Consistent marginals for the spin-½ XX three-leg ladder

Each cell n ∈ ℤ has spins aₙ, bₙ and cₙ of length ½ (ħ = 1), and

H = Σₙ [aˣₙaˣₙ₊₁ + aʸₙaʸₙ₊₁ + bˣₙbˣₙ₊₁ + bʸₙbʸₙ₊₁ + cˣₙcˣₙ₊₁ + cʸₙcʸₙ₊₁ − 0.75 (aˣₙbˣₙ + aʸₙbʸₙ + bˣₙcˣₙ + bʸₙcʸₙ)].

Bound the ground-state energy per cell, e, by requiring a cluster's density matrix to look translation invariant.

Gaps and percentages come from the printed, rounded numbers, unless stated otherwise.

On the consecutive sites c₁, a₂, b₂, c₂, a₃, b₃, c₃, a₄ (written c₁…a₄), sharing each term equally among its copies gives

K = (1/2) (aˣ₂aˣ₃ + aʸ₂aʸ₃ + aˣ₃aˣ₄ + aʸ₃aʸ₄ + cˣ₁cˣ₂ + cʸ₁cʸ₂ + cˣ₂cˣ₃ + cʸ₂cʸ₃) + bˣ₂bˣ₃ + bʸ₂bʸ₃ − (3/8) (aˣ₂bˣ₂ + aʸ₂bʸ₂ + aˣ₃bˣ₃ + aʸ₃bʸ₃ + bˣ₂cˣ₂ + bʸ₂cʸ₂ + bˣ₃cˣ₃ + bʸ₃cʸ₃),

whose translates add up to H. The lowest sectors of K begin at −1.4263 for total Sᶻ = 0 (70 states), −1.377 for ±1 (56) and −1.096 for ±2 (28). So e ≥ −1.4263 (bounds are verified and rounded outwards). Averaged over translations, the true state has the same reduced density matrix (marginal) on c₁…a₃ and c₂…a₄, and minimizing ⟨K⟩ under that condition raises the bound to −1.3906. To see what matters, each row below requires one more operator to have the same mean on all its copies in the cluster. Each was picked for its gain and simplicity, from up to 13 tried at that step.

operator | copies' means in the previous optimal density matrix | e ≥ | part of the full gain so far | lost if only this row is dropped (from unrounded values)
cˣₙaˣₙ₊₁ + cʸₙaʸₙ₊₁ | −0.248, −0.171, −0.248 | −1.4107 | 44% | 26%
aˣₙbˣₙ + aʸₙbʸₙ | 0.276, 0.223 | −1.4041 | 62% | 5%
bˣₙcˣₙ + bʸₙcʸₙ | 0.233, 0.260 | −1.4017 | 69% | 7%
cᶻₙaᶻₙ₊₁cˣₙ₊₁aˣₙ₊₂ + cᶻₙaᶻₙ₊₁cʸₙ₊₁aʸₙ₊₂ | −0.005, 0.005 | −1.3995 | 75% | 9%
cˣₙaˣₙ₊₁cᶻₙ₊₁aᶻₙ₊₂ + cʸₙaʸₙ₊₁cᶻₙ₊₁aᶻₙ₊₂ | 0.006, 0.000 | −1.3985 | 78% | 8%
cᶻₙaᶻₙ₊₁ | −0.027, −0.015, −0.027 | −1.3966 | 83% | 6%
bᶻₙaᶻₙ₊₁ | −0.002, −0.014 | −1.3960 | 85% | 2%

The multipliers of these conditions add terms that cancel between translates. Rounded, they give the certificate

K′ = 0.5 (aˣ₂aˣ₃ + aʸ₂aʸ₃) + 0.5 (aˣ₃aˣ₄ + aʸ₃aʸ₄) + bˣ₂bˣ₃ + bʸ₂bʸ₃ + 0.5 (cˣ₁cˣ₂ + cʸ₁cʸ₂) + 0.5 (cˣ₂cˣ₃ + cʸ₂cʸ₃) − 0.22 (aˣ₂bˣ₂ + aʸ₂bʸ₂) − 0.53 (aˣ₃bˣ₃ + aʸ₃bʸ₃) − 0.56 (bˣ₂cˣ₂ + bʸ₂cʸ₂) − 0.19 (bˣ₃cˣ₃ + bʸ₃cʸ₃) − 0.18 (cˣ₁aˣ₂ + cʸ₁aʸ₂) + 0.34 (cˣ₂aˣ₃ + cʸ₂aʸ₃) − 0.16 (cˣ₃aˣ₄ + cʸ₃aʸ₄) − 0.8 (cᶻ₁aᶻ₂cˣ₂aˣ₃ + cᶻ₁aᶻ₂cʸ₂aʸ₃) + 0.8 (cᶻ₂aᶻ₃cˣ₃aˣ₄ + cᶻ₂aᶻ₃cʸ₃aʸ₄) + 0.76 (cˣ₁aˣ₂cᶻ₂aᶻ₃ + cʸ₁aʸ₂cᶻ₂aᶻ₃) − 0.76 (cˣ₂aˣ₃cᶻ₃aᶻ₄ + cʸ₂aʸ₃cᶻ₃aᶻ₄) − 0.14 cᶻ₁aᶻ₂ + 0.3 cᶻ₂aᶻ₃ − 0.16 cᶻ₃aᶻ₄ + 0.1 bᶻ₂aᶻ₃ − 0.1 bᶻ₃aᶻ₄.

The lowest sectors of K′ begin at −1.3970 for total Sᶻ = 0, −1.3961 for ±1 and −1.166 for ±2. So e ≥ −1.3970. The last row's −1.3960 uses the multipliers before rounding, and the full −1.3906 uses all the conditions, in separate certificates.

Matrix-product states of bond dimension χ give e ≤ −1.197 (χ = 2), −1.255 (χ = 4), −1.273 (χ = 8) and −1.276 (χ = 16 to 32). The best product state found has −1.125, so the correlation energy is about 0.151. The table's three lower bounds impose no condition, equal means for the terms of H, and equal marginals. The gap from the third to −1.276 is given relative to the correlation energy.

best cluster tried of each length | states | no condition | terms of H | marginals | gap | time
a₁…c₂ | 64 | −1.636 | −1.636 | −1.636 | 238% | 0.08 s
a₁…a₃ | 128 | −1.507 | −1.505 | −1.501 | 149% | 0.2 s
c₁…a₄ | 256 | −1.4263 | −1.418 | −1.3906 | 76% | 0.3 s
a₁…c₃ | 512 | −1.376 | −1.351 | −1.337 | 40% | 1 s
b₁…b₄ | 1024 | −1.385 | −1.354 | −1.331 | 36% | 6 s

Hence −1.331 ≤ e ≤ −1.276. The lower bound comes from the marginals on b₁…b₄, by a separate certificate that is not printed. On b₁…b₄, operators outside H close 29% of the gap left at −1.354.

uncertified mean (a selection) | optimum on 8 spins | on 10 | trial state
aˣₙaˣₙ₊₁ + aʸₙaʸₙ₊₁ | −0.327 | −0.317 | −0.297
bˣₙbˣₙ₊₁ + bʸₙbʸₙ₊₁ | −0.382 | −0.295 | −0.281
cˣₙcˣₙ₊₁ + cʸₙcʸₙ₊₁ | −0.327 | −0.317 | −0.297
aˣₙbˣₙ + aʸₙbʸₙ | 0.236 | 0.268 | 0.268
bˣₙcˣₙ + bʸₙcʸₙ | 0.236 | 0.268 | 0.268
cˣₙaˣₙ₊₁ + cʸₙaʸₙ₊₁ | −0.219 | −0.211 | −0.211
cᶻₙaᶻₙ₊₁cˣₙ₊₁aˣₙ₊₂ + cᶻₙaᶻₙ₊₁cʸₙ₊₁aʸₙ₊₂ | 0.004 | 0.002 | 0.001
cˣₙaˣₙ₊₁cᶻₙ₊₁aᶻₙ₊₂ + cʸₙaʸₙ₊₁cᶻₙ₊₁aᶻₙ₊₂ | 0.004 | 0.002 | 0.001

The optimum has entropy 0.39 bits on c₁…a₄ but 2.26 on c₁…a₃, a drop that no translation-invariant state can have. On b₁…b₄ the drop is 1.8 bits.

With coefficient g on O = aˣₙbˣₙ + aʸₙbʸₙ + bˣₙcˣₙ + bʸₙcʸₙ, equal marginals within a₁…c₃ and freshly optimized trial states with χ ≤ 16 give:

g | e ≥ | e ≤ | product state | gap | ⟨O⟩ at the optimum | in the trial state
−0.375 | −1.155 | −1.088 | −0.937 | 44% | 0.425 | 0.459
−0.75 | −1.337 | −1.276 | −1.125 | 40% | 0.527 | 0.536
−1.125 | −1.545 | −1.486 | −1.313 | 34% | 0.575 | 0.580
−1.5 | −1.766 | −1.709 | −1.500 | 27% | 0.607 | 0.610
−2.25 | −2.237 | −2.182 | −1.875 | 18% | 0.644 | 0.647